The anatomy of a DQG certificate for cyanodiazene (HNNCN) with C–N2 at 2.7 Å, (12e, 11o)

The model geometry is planar Cs, with these bond lengths in Å: N1–N2 1.20; C–N2 1.36; C–N3 1.16; N1–H 1.03. Angles: N2–C–N3 180°, C–N2–N1 122°, H–N1–N2 107°. Dihedral: C–N2–N1–H 180°. From there C–N2 is set to 2.7 Å, the pieces moving rigidly. H is the Coulomb Hamiltonian of 12 electrons in the 11 natural orbitals of a ¹A′ CASSCF/cc-pVDZ solution, with 8 inner orbitals (8 a′) kept full. This finite model is defined by its integrals in double precision, and its lower bounds say nothing about the continuum.

Orbitals (Cs labels; main atomic weights):
1 (a′): σ(C–N3); N3 2s 68%, C 2p 17%
2 (a′): σ(C–N3); N3 2p 64%, C 2s 26%
3 (a′): in-plane π(C–N3); N3 2p 55%, C 2p 45%
4 (a″): π(C–N3); N3 2p 55%, C 2p 45%
5 (a″): π(N1–N2); N1 2p 51%, N2 2p 48%
6 (a′): σ(C–N2); N2 2p 38%, C 2p 28%, C 2s 20%
7 (a′): σ*(C–N2); N2 2p 46%, C 2p 20%, C 2s 18%
8 (a″): π*(N1–N2); N2 2p 52%, N1 2p 48%
9 (a′): in-plane π*(C–N3); C 2p 54%, N3 2p 45%
10 (a″): π*(C–N3); C 2p 54%, N3 2p 45%
11 (a′): σ*(C–N3); C 2p 31%, N3 2p 24%, C 2s 21%

The determinant Φ with occupations |22222200000⟩ lies at −201.5117 hartree. E is H's lowest singlet eigenvalue, in millihartree (mEh) from there, and −E will be called the correlation energy. Which spin and symmetry blocks of the D, Q and G conditions carry the lower bound, and which squares hold its slack?

Energy bounds are rounded outwards (lower ones down, upper ones up). The gaps and percentages that follow come from the printed numbers, except the channels' shares in Φ and Ψ, which are rounded to add up to 100%.

⟨H⟩ is linear in the one- and two-electron density matrices (the moments), so its minimum under conditions that every state obeys is a lower bound, here certified in interval arithmetic. The minimizing moments are called the optimum. With annihilators a, occupations n = a†a and their total N, ⟨B†B⟩ ≥ 0 for any linear combination B of monomials aa (D), a†a† (Q) or a†a (G). The moments are spin-invariant, and obey the sum rules ⟨X(N − 12)⟩ = ⟨XS_z⟩ = 0 for X = 1 or a†a. So the 12 electrons form 21 singlet and 45 triplet pairs, and the 10 holes 15 and 30. The singlet operators are P(p,q) = (a_p↑a_q↓ + a_q↑a_p↓)/√2, P(p,p) = a_p↑a_p↓ and C(p,q) = (a†_p↑a_q↑ + a†_p↓a_q↓)/√2, and the triplets are represented by R(p,q) = a_p↑a_q↑ and M(p,q) = a†_p↑a_q↓. Each condition thus splits into a singlet and a triplet channel, which are matrices with a row for each operator.

Full CI (30,632 ¹A′ functions) gives a state Ψ with the leading weights |22222200000⟩ 0.624, |22222020000⟩ 0.232, |22220202000⟩ 0.030, |22112200110⟩ 0.012, |22220022000⟩ 0.011, |22022200200⟩ 0.010 and occupations 1.992, 1.964, 1.927, 1.927, 1.903, 1.452, 0.565, 0.097, 0.079, 0.078, 0.017. Ψ proves E ≤ −311.9 and is numerically exact, so a lower bound's gap to that is its own slack. DQG gives E ≥ −353.4 in 4.5 s, a gap of 41.5 mEh, or 13% of the correlation energy.

The multipliers found write H − L = Σ w B†B, with L the bound and w ≥ 0 in mEh, up to the sum rules and the spin average. So in Φ the squares add up to −L = 353.4 mEh. These are the largest, with the leading terms of each normalized B (all such details are uncertified).
block | terms of B that annihilate Φ | its other terms | w | ⟨B†B⟩ in Φ | product
G singlet A′ | 0.39 C(2,11) − 0.38 C(1,11) − 0.35 C(4,10) + … | 0.24 C(5,5) + 0.16 C(7,6) − 0.15 C(9,3) − 0.15 C(10,4) − 0.08 C(3,3) + … | 1354 | 0.084 | 114
G singlet A′ | 0.44 C(8,8) − 0.27 C(11,11) + 0.22 C(7,7) + … | 0.43 C(5,5) − 0.22 C(1,1) + 0.20 C(6,6) − 0.17 C(2,2) + 0.13 C(7,6) + … | 2058 | 0.035 | 72.0
Q singlet A′ | 0.50 P†(6,7) − 0.45 P†(6,6) − 0.30 P†(2,6) + … | −0.30 P†(7,7) − 0.07 P†(9,9) − 0.07 P†(10,10) + … | 248 | 0.10 | 24.8
G singlet A′ | 0.89 C(5,8) − 0.17 C(1,11) + … | 0.20 C(8,5) + 0.13 C(5,5) − 0.12 C(7,6) − 0.08 C(6,6) + … | 395 | 0.057 | 22.5
That is 66% of the sum.

In Ψ they add up to the gap, and the bound would be exact if every B annihilated Ψ. These are the largest there.
block | terms of B that annihilate Φ | its other terms | w | ⟨B†B⟩ in Ψ | product
G singlet A′ | 0.39 C(2,11) − 0.38 C(1,11) − 0.35 C(4,10) + … | 0.24 C(5,5) + 0.16 C(7,6) − 0.15 C(9,3) − 0.15 C(10,4) − 0.08 C(3,3) + … | 1354 | 0.0022 | 2.98
G singlet A′ | 0.44 C(8,8) − 0.27 C(11,11) + 0.22 C(7,7) + … | 0.43 C(5,5) − 0.22 C(1,1) + 0.20 C(6,6) − 0.17 C(2,2) + 0.13 C(7,6) + … | 2058 | 0.0011 | 2.26
D triplet A′ | 0.53 R(1,11) + 0.46 R(3,9) + 0.45 R(4,10) + … | none above 0.01 | 667 | 0.0032 | 2.13
G triplet A′ | 0.49 M(1,1) − 0.46 M(1,11) + 0.44 M(1,2) + … | −0.02 M(7,6) + 0.01 M(9,3) + 0.01 M(8,5) + 0.01 M(10,4) + … | 543 | 0.0035 | 1.90
That is 22% of the sum.

Each channel's share of those two sums, over all its squares before rounding, and the bound without it:
channel | rows | in Φ | in Ψ | E ≥ without it | factor on the gap
D singlet | 66 | 6% | 8% | −364.0 | ×1.26
D triplet | 55 | < 1% | 7% | −355.2 | ×1.04
Q singlet | 66 | 15% | 15% | −385.2 | ×1.77
Q triplet | 55 | < 1% | 2% | −353.9 | ×1.01
G singlet | 121 | 66% | 46% | −3000 | ×64.8
G triplet | 121 | 13% | 22% | −376.0 | ×1.54

Without the G singlet, the optimum violates G, for example on orbitals 5 [π(N1–N2)] and 11 [σ*(C–N3)]. For B = a†₅↑a₁₁↑, B†B = (1−n₅↑)n₁₁↑ = n₁₁↑ − n₅↑n₁₁↑ has the rounded mean 0.000 in Ψ, but −0.105 in that optimum.

Without the Q singlet, the optimum violates Q, for example on orbitals 6 [σ(C–N2)] and 7 [σ*(C–N2)]. Take B₁ = a†₇↑a†₇↓ and B₂ = a†₆↑a†₆↓.
rounded mean of | Ψ | optimum
B₁†B₁ = (1−n₇↑)(1−n₇↓) = 1 − n₇↑ − n₇↓ + n₇↑n₇↓ | 0.702 | 0.508
B₂†B₂ = (1−n₆↑)(1−n₆↓) = 1 − n₆↑ − n₆↓ + n₆↑n₆↓ | 0.261 | 0.163
B₁†B₂ = a₇↓a₇↑a†₆↑a†₆↓ = a†₆↑a†₆↓a₇↓a₇↑ | −0.426 | −0.334
In the last column the cross term's size exceeds the Cauchy–Schwarz limit √(0.508×0.163) = 0.288. For B = B₁ + 2B₂, ⟨B†B⟩ = 0.508 + 4×0.163 − 4×0.334 = −0.176, against 0.042 in Ψ.

Without the G triplet, the optimum violates G, for example on orbitals 5 [π(N1–N2)] and 8 [π*(N1–N2)]. Take B₁ = a†₈↑a₅↓ and B₂ = a†₅↑a₈↓.
rounded mean of | Ψ | optimum
B₁†B₁ = n₅↓(1−n₈↑) = n₅↓ − n₅↓n₈↑ | 0.951 | 0.939
B₂†B₂ = (1−n₅↑)n₈↓ = n₈↓ − n₅↑n₈↓ | 0.047 | 0.046
B₁†B₂ = a†₅↓a₈↑a†₅↑a₈↓ = −a†₅↑a†₅↓a₈↓a₈↑ | 0.209 | 0.235
In the last column the cross term's size exceeds the Cauchy–Schwarz limit √(0.939×0.046) = 0.208. For B = B₁ − 4B₂, ⟨B†B⟩ = 0.939 + 16×0.046 − 8×0.235 = −0.205, against 0.031 in Ψ.

Without the D singlet, the optimum violates D, for example on orbitals 6 [σ(C–N2)], 7 [σ*(C–N2)], 9 [in-plane π*(C–N3)] and 10 [π*(C–N3)]. Take B₁ = a₇↓a₆↑, B₂ = a₉↓a₉↑ and B₃ = a₁₀↓a₁₀↑.
rounded mean of | Ψ | optimum
B₁†B₁ = n₆↑n₇↓ | 0.013 | 0.082
B₂†B₂ = n₉↑n₉↓ | 0.020 | 0.029
B₃†B₃ = n₁₀↑n₁₀↓ | 0.020 | 0.029
B₁†B₂ = a†₆↑a†₇↓a₉↓a₉↑ | 0.000 | 0.058
B₁†B₃ = a†₆↑a†₇↓a₁₀↓a₁₀↑ | 0.000 | 0.058
B₂†B₃ = a†₉↑a†₉↓a₁₀↓a₁₀↑ | 0.006 | −0.004
For B = B₁ − B₂ − B₃, the last column gives ⟨B†B⟩ = 0.082 + 0.029 + 0.029 − 2×0.058 − 2×0.058 − 2×0.004 = −0.100, against 0.065 in Ψ.

Without the D triplet, the optimum violates D, for example on orbitals 3 [in-plane π(C–N3)] and 9 [in-plane π*(C–N3)]. For B = a₉↑a₃↑, B†B = n₃↑n₉↑ has the mean 0.0072 in Ψ, but −0.0018 in that optimum.

Dropping a single symmetry block of G gives these lower bounds, and factors on the gap.
symmetry | rows | singlet | triplet
A′ | 65 | −2983 (×64.4) | −375.0 (×1.52)
A″ | 56 | −367.4 (×1.34) | −354.8 (×1.03)